Band bottom of a simple cubic array of quantum dots with space group Pm3̄m

A particle in the infinite continuum has H = −∇²/(4π²) + V. The cell is spanned by perpendicular vectors of length 1. With centres in fractional coordinates, V = −0.6 in a ball of radius 0.35 centred at (0, 0, 0); and V = 0 elsewhere. Bound its least energy E₀.

Bounds are rounded outwards (lower ones down, upper ones up), and each term in a sum's upper bound is rounded up. Percentage widths come from the printed numbers.

The balls fill f = (4π/3)×0.35³ ≈ 0.1796 of the cell. So ⟨V⟩ ≈ −0.10776, its variance is σ² ≈ 0.05304, and −0.6 ≤ E₀ ≤ −0.1077. Wave vectors are listed in the reciprocal basis, so exp(2πi G·r) is periodic for integers G = (h, j, l), and |G|² = h² + j² + l². The ground state is periodic, and every wave but the constant has kinetic energy t = |G|² ≥ 1. Temple's bound is ⟨V⟩ − σ²/(1 − 0.6 − ⟨V⟩) ≥ −0.213. Capping all those t at 1 lowers H to 1 + V minus the projector on the constant. So E is a lower bound if 1 + V − E is positive, with harmonic mean at least 1. At E = −0.1844 that mean is 1/(0.1796/0.5844 + 0.8204/1.1844) ≈ 1.000005.

The Fourier coefficients are V(G) = V f F S, where F = 3(sin x − x cos x)/x³ at x = 2π|G| × radius, and S is the mean of exp(−2πi G·r) over the centres. Let w sum |V(G)|² over a set of equivalent G, so that by Parseval the w total σ². Off the constant, H ≥ t − 0.6, so by the Schur complement any E below 0.4 with Σ w/(t − 0.6 − E) ≤ ⟨V⟩ − E is a lower bound. Try E = −0.1624, with F and w calculated from unrounded values:

G | count | t | x | F | S | w | w/(t − 0.4376) ≤
(1, 0, 0) | 6 | 1 | 2.20 | 0.593 | 1 | 0.024485 | 0.04354
(1, 1, 0) | 12 | 2 | 3.11 | 0.313 | 1 | 0.01366 | 0.00875
(1, 1, 1) | 8 | 3 | 3.81 | 0.129 | 1 | 0.00154 | 0.00061
(2, 0, 0) | 6 | 4 | 4.40 | 0.014 | 1 | 1.44×10⁻⁵ | 0.00001
(2, 1, 0) | 24 | 5 | 4.92 | −0.050 | 1 | 0.000695 | 0.00016
(2, 1, 1) | 24 | 6 | 5.39 | −0.080 | 1 | 0.00176 | 0.00032
(2, 2, 0) | 12 | 8 | 6.22 | −0.078 | 1 | 0.000852 | 0.00012
(3, 0, 0) | 6 | 9 | 6.60 | −0.062 | 1 | 0.000271 | 0.00004
(2, 2, 1) | 24 | 9 | 6.60 | −0.062 | 1 | 0.00108 | 0.00013

The remaining 0.00868, or 16% of σ², has t ≥ 10 and adds at most 0.00091. The total, 0.05459, is under ⟨V⟩ − E ≥ 0.05464, so E₀ ≥ −0.1624, which beats −0.1844.

In real space, cut out a ball of radius 0.5 around each dot, with a free (Neumann) wall, which can only lower the energy. These don't overlap, and H ≥ 0 between them. At E = −0.2375 the radial solution sin(qr)/r has q ≈ 3.783, no node, and u′/u ≈ −1.90 at r = 0.35. The outer solution, with decay rate 3.062 and no slope at the wall, has the lower value −1.91 there. Joined, they make a positive u with Hu ≥ Eu, so E₀ ≥ −0.2375, which is no better than −0.1624.

Now keep all waves below t = Λ, and write [g] for a function's matrix in them. Schur's bound subtracts ([V²] − [V]²)/(Λ − 0.6 − E) from [V]. Capping the kinetic energy at Λ replaces [V] by [1/(Λ + V − E)]⁻¹ − Λ + E, since a positive g is at least [1/g]⁻¹. Either way, E is a lower bound if t plus that matrix has no eigenvalue below E.

waves | Λ | Ritz (upper) | Schur | capped | width/(⟨V⟩ − E₀) | time
1 | 1 | −0.107 | −0.197 | −0.185 | 187% | 6 ms
19 | 3 | −0.1471 | −0.1555 | −0.1545 | 18% | 7 ms
57 | 6 | −0.1485 | −0.1516 | −0.1514 | 6.9% | 14 ms
147 | 11 | −0.14931 | −0.15034 | −0.15031 | 2.4% | 44 ms
389 | 21 | −0.14948 | −0.14988 | −0.14987 | 0.93% | 0.4 s
1021 | 40 | −0.14956 | −0.14971 | −0.14971 | 0.36% | 3.5 s

So −0.14971 ≤ E₀ ≤ −0.14956. The table's percentages take ⟨V⟩ − E₀ as 0.0418. From 147 waves on, the width falls about as Λ^−1.5. The Ritz state has kinetic energy 0.051, and 33% of its weight in the balls, which fill 18%.

Second-order perturbation theory has Σw/t ≈ 0.02449 + 0.00683 + 0.00051 + 4×10⁻⁶ + 0.00014 + 0.00029 + 0.00011 + 0.00003 + 0.00012, plus at most 0.00087. Its energy, in [−0.1412, −0.1402], is provably too high.

At other strengths:

V scaled by | ⟨V⟩ | capped, one wave | E₀ from 389 waves
−1 | 0.1078 | 0.0704 | [0.08170, 0.08192]
0.25 | −0.0269 | −0.0306 | [−0.02914, −0.02911]
1 | −0.1078 | −0.1844 | [−0.14987, −0.14948]
4 | −0.4310 | −1.6598 | [−1.2788, −1.2725]